Exactly solvable pieces for the SU(3) Heisenberg model on a partly diamond-decorated CdSO₄ net, J = (1, 1/2, 2/3)

SU(3) spins, each with three colours, sit on the infinite CdSO₄ net with each bond of one kind replaced by a bonded pair of sites, each joined to both its ends. Its 3D cell has six sites (A1, A2, B1 to B4), and A1(1,0,0) is A1 shifted by (1,0,0) cells. Each cell's twelve bonds form three symmetry classes:
class 1, J₁ = 1: A1–A1(1,0,0), A2–A2(0,1,0) (original bonds, making chains)
class 2, J₂ = 1/2: A1–B1, A1–B2, A1–B3, A1–B4, A2–B1, A2–B2(0,0,−1), A2–B3(0,0,−1), A2–B4 (making one-dimensional strands)
class 3, J₃ = 2/3: B1–B4, B2–B3 (making dimers)
H = Σ J Pᵢⱼ counts each bond once, and Pᵢⱼ swaps two sites' colours. Bound the ground-state energy per site, e.

Decimal bounds are rounded outwards (lower ones down, upper ones up). Gaps and percentages come from the printed numbers.

Let pₖ be the mean of ⟨P⟩ over class k. The classes have 1/3, 4/3 and 1/3 bonds per site, so e = (1/3)p₁ + (2/3)p₂ + (2/9)p₃. An operator inequality on a small piece, averaged over its symmetry copies, constrains p₁, p₂ and p₃ in any state. Minimizing e under such constraints gives a lower bound. A piece's sites are numbered as listed. The sum C of all swaps within a set equals Σ (column − row) over the boxes of its Young diagram, which has at most three rows, and subsets' diagrams combine by the Littlewood–Richardson rule. Diagrams are given by row lengths, in the order of the C terms.

Single bonds allow −1 ≤ p₁, p₂, p₃ ≤ 1, so e ≥ −11/9, with the optimum p = (−1, −1, −1).

Stars.
(a) On the six-arm star {A1, B1, B2, B3, B4, A1(1,0,0), A1(−1,0,0)}, P₁₂+P₁₃+P₁₄+P₁₅+P₁₆+P₁₇ = C(1…7) − C(2…7) has minimum −2, at [3,3,1] [3,3] (C = 1, 3), [4,2,1] [4,2] (C = 3, 5) and [5,1,1] [5,1] (C = 7, 9), and next −1. Its bonds 1–6, 1–7 (class 1) and 1–2, 1–3, 1–4, 1–5 (class 2) give 2p₁ + 4p₂ ≥ −2, which the last optimum's −6 violates.
By p₃ ≥ −1 and (a), e = (2/9)p₃ + (1/6)(2p₁ + 4p₂) ≥ −2/9 − 1/3 = −5/9, now at p = (−1, 0, −1).

Simplices gain nothing, as p = (−1, 0, −1) still satisfies the one inequality kept for these pieces: 2p₂ + p₃ ≥ −3, from equal weights on the triangle {A2, B1, B4}.

Complete multipartite pieces.
(b) On the square {A1, A2, B1, B4} (opposite corners first), P₁₃+P₁₄+P₂₃+P₂₄ = C(1…4) − C(3,4) − C(1,2) has minimum −2, at [2,1,1] [2] [1,1] (C = −2, 1, −1) and [2,2] [2] [2] (C = 0, 1, 1), up to swapping like groups of sites, and next 0, for example at [2,1,1] [1,1] [1,1] (C = −2, −1, −1). Its four bonds of class 2 give 4p₂ ≥ −2, which the last optimum's 0 satisfies.
They gain nothing, as p = (−1, 0, −1) still satisfies the one inequality kept for these pieces.

Pieces with weighted inner bonds.
(c) On the braced square {B1, B4, A1, A2}, 3(P₂₃+P₂₄) + P₁₂+P₁₃+P₁₄ = C(1…4) + 2C(2…4) − 3C(3,4) has minimum −5, at [2,1,1] [1³] [1,1] (C = −2, −3, −1) and [2,1,1] [2,1] [2] (C = −2, 0, 1), and next −3, at [2,2] [2,1] [2] (C = 0, 0, 1). Its bonds 1–3, 1–4, 2–3, 2–4 (class 2) and 1–2 (class 3), counted with their weights, give 8p₂ + p₃ ≥ −5, which the last optimum's −1 satisfies.
They gain nothing, as p = (−1, 0, −1) still satisfies all 13 inequalities kept for these pieces. The others aren't listed here.

Trial states give upper bounds.
A group of n sites, antisymmetrized in n colours, has P = −1 inside. Between groups of n and m sites with s colours in common, ⟨P⟩ = s/(nm).
Colour {A1, B2, B3} with 1,2,3 and {A2, B1, B4} with 1,2,3, and repeat in every cell. Then p₁ = 1/3, p₂ = (4 × (−1) + 4 × 1/3)/8 = −1/3 and p₃ = −1, so e ≤ −1/3 < −0.3333.
Random colours have e = 11/27, and the trial state gains 20/27 on that.

Each row keeps the pieces above it, except in the last column. Gaps run from the exact fractions above to the −1/3 of the trial state, relative to that gain.
pieces added | inequalities kept for these pieces (the strongest for each left side) | e ≥ | gap | e ≥ from these and single bonds
single bonds | 6 | −1.2223 | 120% | −1.2223
stars | 8 | −0.5556 | 30% | −0.5556
simplices | 1 | −0.5556 | 30% | −1.2223
complete multipartite pieces | 1 | −0.5556 | 30% | −0.8889
pieces with weighted inner bonds | 13 | −0.5556 | 30% | −0.8889
The last column also rests on:
  for complete multipartite pieces, e = (1/3)p₁ + (2/9)p₃ + (1/6)(4p₂) ≥ −1/3 − 2/9 − 1/3 = −8/9
  for pieces with weighted inner bonds, e = (1/3)p₁ + (5/36)p₃ + (1/12)(8p₂ + p₃) ≥ −1/3 − 5/36 − 5/12 = −8/9
Of the inequalities kept in all rows together, 19 aren't printed above, as no bound in the table needs them.

So −0.5556 ≤ e ≤ −0.3333. The trial state leaves slack 0 in p₃ ≥ −1 and 4/3 in (a). Multiplied by 2/9 and 1/6, that is 0% and 100% of the gap of 2/9. With e ≤ −1/3, single bonds and the lettered inequalities force p₁ ≤ 0.667; −0.500 ≤ p₂ ≤ 0.334; p₃ ≤ 0.000.

With unweighted pieces alone, the bound depends on the number of colours as follows:
colours | inequalities that decide | e ≥
2 | 2p₁ + p₂ ≥ −1 (three-arm star); 2p₁ + 2p₂ ≥ −1 (four-arm star); 2p₂ + p₃ ≥ 0 (triangle) | −1/6
3 | p₃ ≥ −1 (bond); 2p₁ + 4p₂ ≥ −2 (six-arm star) | −5/9
4 | p₃ ≥ −1 (bond); 2p₁ + 4p₂ ≥ −3 (six-arm star) | −13/18
5 | p₃ ≥ −1 (bond); 2p₁ + 4p₂ ≥ −4 (six-arm star) | −8/9
6 | p₃ ≥ −1 (bond); 2p₁ + 4p₂ ≥ −5 (six-arm star) | −19/18
8 | p₁ ≥ −1 (bond); p₂ ≥ −1 (bond); p₃ ≥ −1 (bond) | −11/9